Eleven strictly correlated electrons in a Gaussian cloud with a dome-shaped core

In continuous three-dimensional space, eleven electrons have a density ρ that is the sum of a part ∝ (1 − r²/4) for r < 2, holding 2, and a part ∝ exp(−r²/4), holding 9. Pairs at distance d repel with w = 1/d. V is the least mean repulsion of any plan, a joint distribution of the 11 positions with density ρ.

Bounds on V are rounded outwards (lower ones down, upper ones up), and percentages come from the printed numbers unless stated otherwise.

A first bound uses only ∫r²ρ = 2·(12/7) + 9·6 = 402/7. As Σ_{i<j} d² = 11Σ|r_i|² − |Σr_i|², the mean d² of the 55 pairs is at most (1/5)·(402/7) ≈ 11.5, and since w is falling and convex in d², V is at least 55 times w at that d²: V ≥ 16.2.

Upper bounds. The mean number N(r) within r is 1, 2, … at r = 0.918, 1.19, 1.41, 1.61, 1.80, 2.04, 2.31, 2.61, 2.96, 3.47. Cut ρ into 2200 thin shells of equal weight, deal them into 200 equally likely configurations, optimize each one's angles and rotate it at random. Placing electrons at N(r) = t, 1 + t, 2 + t, … for 0 < t < 1 gives V ≤ 19.792, the zigzag t, 2 − t, 2 + t, 4 − t, 4 + t, … gives 19.750, and annealing the deal gives 19.743 (6 s).

Lower bounds. Suppose w ≥ g = u(r) + u(r′) + Σ_{l≤L} K_l(r, r′) P_l(cos θ) at all radii and mutual angles θ, where each kernel K_l is positive semidefinite. Summed over all pairs and self-pairs, its term is a sum of squared multipole moments, which average at least those of ρ (zero for l > 0). So V ≥ 10∫ρu + ½∬ρρK₀ − ½Σ∫ρK_l(r, r). A semidefinite program finds g in 20 radial splines, and interval arithmetic checks it everywhere, lowering it slightly where needed. Gaps to the best plan are relative to its repulsion:
L | unknowns | V ≥ | gap | time | g at r = r′ = 1.9
0 | 210 | 14.717 | 25% | 5 s | 0.263
1 | 420 | 18.860 | 4.5% | 8 s | 0.369 + 0.151 cos θ
2 | 630 | 19.536 | 1.0% | 8 s | 0.402 + 0.202 cos θ + 0.063 P₂
3 | 840 | 19.711 | 0.16% | 10 s | 0.421 + 0.237 cos θ + 0.104 P₂ + 0.028 P₃
4 | 1050 | no gain | 0.16% | 14 s | 0.421 + 0.238 cos θ + 0.104 P₂ + 0.029 P₃
Terms of g under 0.0005 in size are left out.

So 19.711 ≤ V ≤ 19.743. What follows is uncertified. In the best plan, multipole fluctuations account for 4% of the unrounded gap (l = 1), 6% (l = 2) and 2% (l = 3). The rest is any other l, w − g on the plan's pairs, and discretization.

The bound's derivative approximates the Kantorovich potential v = δV/δρ; a trap −v would balance the repulsion. The last three columns are averages over the best plan, for an electron at r and for the count within r:
r | N(r) | ρ | v − v(4.4) | r² × outward force | distance to nearest neighbour | count's variance
0.52 | 0.20 | 0.33 | 3.21 | 0.17 | 1.6 | 0.16
0.76 | 0.59 | 0.30 | 3.03 | 0.49 | 1.6 | 0.24
1.1 | 1.62 | 0.25 | 2.71 | 1.28 | 1.6 | 0.25
1.4 | 2.96 | 0.20 | 2.38 | 2.22 | 1.6 | 0.29
1.6 | 3.97 | 0.16 | 2.16 | 2.90 | 1.7 | 0.09
1.8 | 4.98 | 0.12 | 1.93 | 3.57 | 1.8 | 0.28
2.1 | 6.22 | 0.067 | 1.61 | 4.55 | 2.0 | 0.21
2.4 | 7.31 | 0.048 | 1.31 | 5.40 | 2.1 | 0.47
2.7 | 8.28 | 0.033 | 1.05 | 6.13 | 2.3 | 0.33
3.1 | 9.32 | 0.018 | 0.736 | 6.91 | 2.5 | 0.22
3.8 | 10.41 | 0.0055 | 0.294 | 7.88 | 3.0 | 0.24
4.4 | 10.81 | 0.0016 | 0 | 8.45 | 3.4 | 0.16

How closely the rounded series for g follow w at r = r′ = 1.9:
θ | w | L = 1 | L = 2 | L = 4
15° | 2.016 | 0.515 | 0.654 | 0.768
30° | 1.017 | 0.500 | 0.616 | 0.702
45° | 0.688 | 0.476 | 0.561 | 0.610
60° | 0.526 | 0.445 | 0.495 | 0.514
75° | 0.432 | 0.408 | 0.429 | 0.431
90° | 0.372 | 0.369 | 0.371 | 0.369
105° | 0.332 | 0.330 | 0.325 | 0.328
120° | 0.304 | 0.294 | 0.293 | 0.302
150° | 0.272 | 0.238 | 0.266 | 0.270
180° | 0.263 | 0.218 | 0.263 | 0.258

Each program's dual is a relaxed pair distribution. In any plan 11 + 2⟨Σ_{i<j} P_l(cos θ)⟩ is a mean square, but these distributions need to keep it nonnegative only for l ≤ L:
l | L = 1 | L = 2 | L = 4 | plan
1 | 0.3 | 0.02 | 0.03 | 0.04
2 | −40 | 1.6 | 1.3 | 1.4
3 | 26 | −28 | 2.2 | 1.3
4 | 44 | 52 | 2.0 | 2.9
5 | −5 | −1.5 | 33 | 36
6 | −10 | 27 | 10 | 11

Some of the plan's configurations, as radii and angles from the outermost, with their repulsion before rounding:
4.7 at 0°, 3.3 at 89°, 2.4 at 136°, 2.2 at 89°, 2.2 at 88°, 1.8 at 133°, 1.8 at 133°, 1.6 at 43°, 1.3 at 56°, 1.3 at 55°, 0.42 at 135°: repulsion 19.7
4.7 at 0°, 3.1 at 82°, 2.6 at 144°, 2.5 at 129°, 2.1 at 71°, 1.9 at 63°, 1.7 at 96°, 1.5 at 76°, 1.4 at 138°, 1.1 at 23°, 0.60 at 123°: repulsion 19.6
3.5 at 0°, 3.1 at 141°, 3.0 at 79°, 2.4 at 91°, 2.4 at 88°, 1.9 at 129°, 1.8 at 131°, 1.5 at 56°, 1.1 at 56°, 1.1 at 56°, 0.72 at 143°: repulsion 19.8
3.9 at 0°, 3.0 at 154°, 2.9 at 78°, 2.6 at 127°, 2.2 at 77°, 1.9 at 68°, 1.7 at 97°, 1.4 at 69°, 1.2 at 133°, 1.0 at 21°, 0.81 at 129°: repulsion 19.7
3.5 at 0°, 3.3 at 156°, 2.7 at 128°, 2.6 at 74°, 2.4 at 80°, 1.9 at 72°, 1.7 at 95°, 1.4 at 70°, 1.2 at 132°, 0.97 at 134°, 0.88 at 20°: repulsion 19.8